Particular solutions in a notched quadrilateral

The vertices are A(0, 0), B(5, 2), C(1, 4) and D(1, 2), anticlockwise. Enclose the lowest eigenvalues of the continuum −∇² with hard walls.

Bounds are rounded outwards (lower ones down, upper ones up), and the relative error ε is rounded up.

In polar coordinates about a corner, with θ = 0 on the next side and continuous across the polygon, write [ν] = J_ν(1.77r) sin νθ. If ν is a multiple of 180°/angle, this vanishes on both adjacent sides. The sum u of the terms below solves −∇²u = 1.77²u exactly, and is fitted to be small on the walls. Every fit starts from an accurate finite-element estimate of the level.

corner | angle | terms | r, θ at (2.2, 2.2) | value there
A | 41.63° | −0.02[4.323] | 3.111, 23.2° | −0.008
B | 48.37° | −0.03[7.443] | 2.807, 22.5° | −0.0002
C | 63.43° | 0.04[2.838] + 0.02[5.675] | 2.163, 33.7° | 0.017
D | 206.57° | 1.34[0.871] − 0.56[1.743] − 0.51[2.614] + 0.84[3.486] + 0.7[4.357] − 0.86[5.228] + 0.19[6.100] − 1.1[6.971] + 0.46[7.843] | 1.217, 126.0° | 0.993

side | u at its midpoint, corner by corner | proved bound on its size along the side
AB | 0.0057 + 0.0017 = 0.0074 | 0.014
BC | −0.0024 + 0.0004 = −0.0020 | 0.014
CD | 0.0045 − 0.0064 = −0.0019 | 0.0029
DA | 0.00825 − 0.00778 = 0.00047 | 0.0018

On the disc of radius 1.05 about (2.2, 2.2), the angular mean of u is 1.002 J₀(1.77r), whose square integrates to 1.002²π×1.05²(J₀² + J₁²), with J₀ = 0.306 and J₁ = 0.582 at the rim. So ‖u‖ ≥ 1.22. Then ε = (wall maximum)√area/‖u‖ ≤ 0.014√8/1.22 ≤ 0.033, and Moler–Payne puts a level between 1.77²/(1 ± ε), in [3.03, 3.24]. It is λ₁, since finite elements prove λ₂ ≥ 6.62. Longer sums, with the wavenumber refitted, give:

terms | relative error ε | lower | upper | time
16 | 0.026 | 3.04 | 3.22 | 0.1 s
24 | 0.00056 | 3.1282 | 3.1318 | 0.2 s
32 | 8.6×10⁻⁵ | 3.12971 | 3.13026 | 0.2 s
40 | 5.4×10⁻⁵ | 3.12981 | 3.13016 | 0.3 s
48 | 3.8×10⁻⁶ | 3.129969 | 3.129994 | 0.4 s

With one corner left out and all 32 terms placed at the others, ε is 0.075 without D (ν = 0.871), 0.00040 without A (ν = 4.323), 0.00028 without B (ν = 3.722) and 0.00020 without C (ν = 2.838).

Higher levels are enclosed in the same way, and numbered by finite-element bounds on their neighbours.

level | the one before ≤ | the next ≥ | ε, 48 terms | enclosure
2 | 3.13 | 7.48 | 6.2×10⁻⁶ | 6.695095 to 6.695179
3 | 6.70 | 10.9 | 1.4×10⁻⁵ | 7.56237 to 7.56259
4 | 7.57 | 12.5 | 4.4×10⁻⁵ | 11.12066 to 11.12165